Is the ground state in a magnetic field rotationally symmetric?

(a) A particle in the plane has H = −∇² − BL + B²r²/4 + v, with L its angular momentum, B = 6 and v = r⁴/2 + 1/r. Let E(m) be its lowest energy with L = m. Without a field the ground state has m = 0. Prove or refute that it still has.
(b) As in (a), with v = r⁴/2 + 8/r.
(c) As in (a), with v = r⁴/2 + 16/r.

Bounds are rounded outwards (lower ones down, upper ones up). Differences and percentages come from the rounded numbers as printed.

(a) For ψ = rᵐe^(imθ)f(r) with m ≥ 0, f is a radial function in 2m + 2 dimensions with V = v + B²r²/4 − mB, and E(−m) = E(m) + 2mB.

For m = 2, V = r⁴/2 + 9r² − 12 + 1/r. The state f = e^(−a²r²/2) has ⟨rⁿ⁺²⟩/⟨rⁿ⟩ = (n + 6)/(2a²) and ⟨r⟩ = 15√π/(16a), and kinetic energy 3a². So ⟨H⟩ = 3a² + 6/a⁴ + 27/a² − 12 + 3√π·a/8, which has a minimum near a = 1.76, and a = 5/3 gives E(2) ≤ 25/3 + 486/625 + 243/25 − 12 + 5√π/8 < 7.94.

For m = 0, V = r⁴/2 + 9r² + 1/r. For real W(r), integrating ‖ψ′ + Wψ‖² by parts gives H = A†A + U, with A = d/dr + W and U = V + div W − W², where div W = W′ + W/r (it is enough to treat ψ that vanish near r = 0). As A†A ≥ 0, E(0) ≥ inf U, and a number lies under U if the difference can be written with no negative term. With W = br + a, U = r⁴/2 + (9 − b²)r² − 2abr + 2b − a² + (a + 1)/r, and inf U is largest near a = −0.675 and b = 3.51. For W = 7r/2 − 7/10,
  div W = 7 − 7/(10r) and W² = 49r²/4 − 49r/10 + 49/100
  U = r⁴/2 − 13r²/4 + 49r/10 + 651/100 + 3/(10r)
  r(U − 26/3) = r⁵/2 − 13r³/4 + 49r²/10 − 647r/300 + 3/10 = (r − 1/3)²[(1/2)r(r − 1)² + (4/3)(r − 7/5)² + 7r/300 + 13/150] + 19r³/150 + 31r²/1350 ≥ 0
so E(0) ≥ 26/3 > 8.66.

So the claim is false. Uncertified, the levels for m = 0 to 4 are 8.920, 7.854, 7.796, 8.010 and 8.383. The proved E(0) − E(2) ≥ 8.66 − 7.94 = 0.72 is 64% of the numerical difference.

(b) For m = 5, V = r⁴/2 + 9r² − 30 + 8/r. The state f = e^(−a²r²/2) has ⟨rⁿ⁺²⟩/⟨rⁿ⟩ = (n + 12)/(2a²) and ⟨r⟩ = 693√π/(512a), and kinetic energy 6a². So ⟨H⟩ = 6a² + 21/a⁴ + 54/a² − 30 + 63√π·a/32, which has a minimum near a = 1.76, and a = 7/4 gives E(5) ≤ 147/8 + 768/343 + 864/49 − 30 + 441√π/128 < 14.36.

For m = 0, V = r⁴/2 + 9r² + 8/r. With W = ar, U = r⁴/2 + (9 − a²)r² + 2a + 8/r, and inf U is largest near a = 1.51. For W = 2r,
  div W = 4 and W² = 4r²
  U = r⁴/2 + 5r² + 4 + 8/r
  r(U − 17) = r⁵/2 + 5r³ − 13r + 8 = r(r − 1)²(r²/2 + r + 13/2) + 12(r − 13/16)² + 5/64 ≥ 0
so E(0) ≥ 17.

So the claim is false. Uncertified, the levels for m = 0 to 5 are 21.276, 17.276, 15.503, 14.671, 14.335 and 14.312. The proved E(0) − E(5) ≥ 17 − 14.36 = 2.64 is 38% of the numerical difference.

(c) For m = 5, V = r⁴/2 + 9r² − 30 + 16/r. The state f = e^(−a²r²/2) has ⟨rⁿ⁺²⟩/⟨rⁿ⟩ = (n + 12)/(2a²) and ⟨r⟩ = 693√π/(512a), and kinetic energy 6a². So ⟨H⟩ = 6a² + 21/a⁴ + 54/a² − 30 + 63√π·a/16, which has a minimum near a = 1.71, and a = 5/3 gives E(5) ≤ 50/3 + 1701/625 + 486/25 − 30 + 105√π/16 < 20.46.

For m = 0, V = r⁴/2 + 9r² + 16/r. With W = ar², U = (1/2 − a²)r⁴ + 9r² + 3ar + 16/r, and inf U is largest near a = 0.707. For W = r²/2,
  div W = 3r/2 and W² = r⁴/4
  U = r⁴/4 + 9r² + 3r/2 + 16/r
  r(U − 101/4) = r⁵/4 + 9r³ + 3r²/2 − 101r/4 + 16 = (r − 1)²[(1/4)r(r − 2)² + 23r/4 + 16] + 3r⁴/2 ≥ 0
so E(0) ≥ 101/4 = 25.25.

So the claim is false. Uncertified, the levels for m = 0 to 5 are 30.951, 26.226, 23.440, 21.790, 20.825 and 20.311. The proved E(0) − E(5) ≥ 25.25 − 20.46 = 4.79 is 45% of the numerical difference.